Frustrated O(3) quantum rotors on the hyperkagome lattice

Each site of the infinite hyperkagome lattice (corner-sharing triangles in three dimensions) has a unit vector n with 3 components, whose squared angular momentum L² has levels l(l + 1). A site has 4 neighbours.
H = ½ Σ L_i² + (1/3) Σ_⟨ij⟩ n_i·n_j.
Bound the ground-state energy per site, e.

Bounds are rounded outwards (lower ones down, upper ones up). Gaps come from the printed bounds.

Write the coupling as −(2/3)n·γn, where the matrix γ has −1/4 on bonds. Since (Σ n)² ≥ 0 on each triangle, −1 ≤ γ ≤ 1/2, and dropping L² gives e ≥ −1/3. Next give each bond the share |γ_ij| of its ends' kinetic energy. Its ground state is rotation invariant, and there it is |γ_ij| times the pendulum L² − (4/3) cos θ, with cos θ = −n_i·n_j, which is tridiagonal on the zonal harmonics C_l, since cos θ C_l = ((l + 1)C_(l+1) + l C_(l−1))/(2l + 1). Its off-diagonal entries are negative, so putting any positive numbers in place of the C_l bounds it by the least ratio of a row's value to its C_l. Successive ratios C_l/C_(l−1) = 0.203, 0.0856, 0.0497, 1, 1, … give at least −0.271. The shares add up to ½ per site, so e ≥ −0.136.

Completing a square gives L_i² ≥ div F_i − F_i² for any tangent field F_i. For a matrix B = b(γ), let F_i be the part of (Bn)_i tangent to the sphere, and s = n_i·(Bn)_i. Then L_i² ≥ 2(B_ii − s) + s² − (Bn)_i², and s² − 2s ≥ −1. What is left of H is a quadratic form in unit vectors, which its extreme eigenvalue bounds, so
e ≥ tr b − 1/2 − ½ max(b² + (4/3)γ),
with the trace taken per site and the maximum over −1 ≤ γ ≤ 1/2. Closed walks give tr γ² = 4/4² = 1/4, tr γ³ = −4/4³ = −1/16, tr γ⁴ = 28/4⁴, tr γ⁵ = −60/4⁵ and tr γ⁶ = 260/4⁶, while tr γ = 0.
b = 1.104 − 0.538γ has tr b = 1.104 and b² + (4/3)γ = 1.218816 + (6817/46875)γ + 0.289444γ² ≤ 1.3639, so e ≥ −0.078.
b = 1.121 − 0.613γ − 0.134γ² has tr b = 1.0875 and b² + (4/3)γ = 1.256641 − (61519/1500000)γ + 0.075341γ² + 0.164284γ³ + 0.017956γ⁴ ≤ 1.2767, so e ≥ −0.051.
b = 1.121 − 0.603γ − 0.17γ² − 0.056γ³ has tr b = 1.082 and b² + (4/3)γ = 1.256641 − (27889/1500000)γ − 0.017531γ² + 0.079468γ³ + 0.096436γ⁴ + 0.01904γ⁵ + 0.003136γ⁶ ≤ 1.2596, so e ≥ −0.048.
The spherical model's b = √(2/3 + 0.579 − (4/3)γ) has tr b ≥ 1.0762 by Gauss quadrature, so e ≥ −0.047.

From above, independent rotors with |ψ|² = exp(κ cos θ), about axes that sum to zero on each triangle, have ⟨cos θ⟩ = m(κ) = coth κ − 1/κ and energy ¼κm − (1/3)m². No κ that was tried goes below 0. Let |ψ|² be the distribution of the directions of Gaussian vectors, each component with covariance R = (2/3 + 1.3 − (4/3)γ)^(−1/2). Their correlation ρ ≤ −0.0795 across bonds gives ⟨n_i·n_j⟩ = (8/(3π))ρ ₂F₁(½, ½; 5/2; ρ²) ≤ −0.0675. The kinetic energy is ⅛ of the Fisher information under rotations, which forgetting the lengths can't raise. So it is at most ¾(R_ii (R⁻¹)_ii − 1) ≤ 0.0209, and e ≤ 0.0209 − 2/3 × 0.0675 ≤ −0.024.

The table collects the lower bounds, by the degree of b. Gaps to −0.024 are relative to the best trial state's |e|, 0.024.
method | e ≥ | gap | seconds
single bonds | −0.136 | 467% | –
degree 1 | −0.078 | 225% | 0.004
degree 2 | −0.051 | 113% | 0.005
degree 3 | −0.048 | 100% | 0.006
degree 5 | −0.047 | 96% | 0.008
degree 8 | −0.047 | 96% | 0.04
square root | −0.047 | 96% | 0.1
So −0.047 ≤ e ≤ −0.024. Second-order perturbation theory gives −(2 × 1/9)/6 ≈ −0.037, which isn't excluded.

With the coupling scaled, and the better lower bound's gap relative to the size of the upper bound:
factor | e ≥ (bonds) | e ≥ (square root) | e ≤ | state | gap
1/8 | −0.00232 | −0.00086 | −0.00041 | Gaussian | 110%
1/4 | −0.00920 | −0.00333 | −0.00162 | Gaussian | 106%
1/2 | −0.0364 | −0.0128 | −0.0063 | Gaussian | 103%
2 | −0.453 | −0.158 | −0.087 | Gaussian | 82%
4 | −1.299 | −0.480 | −0.293 | Gaussian | 64%
16 | −7.66 | −3.25 | −2.45 | product | 33%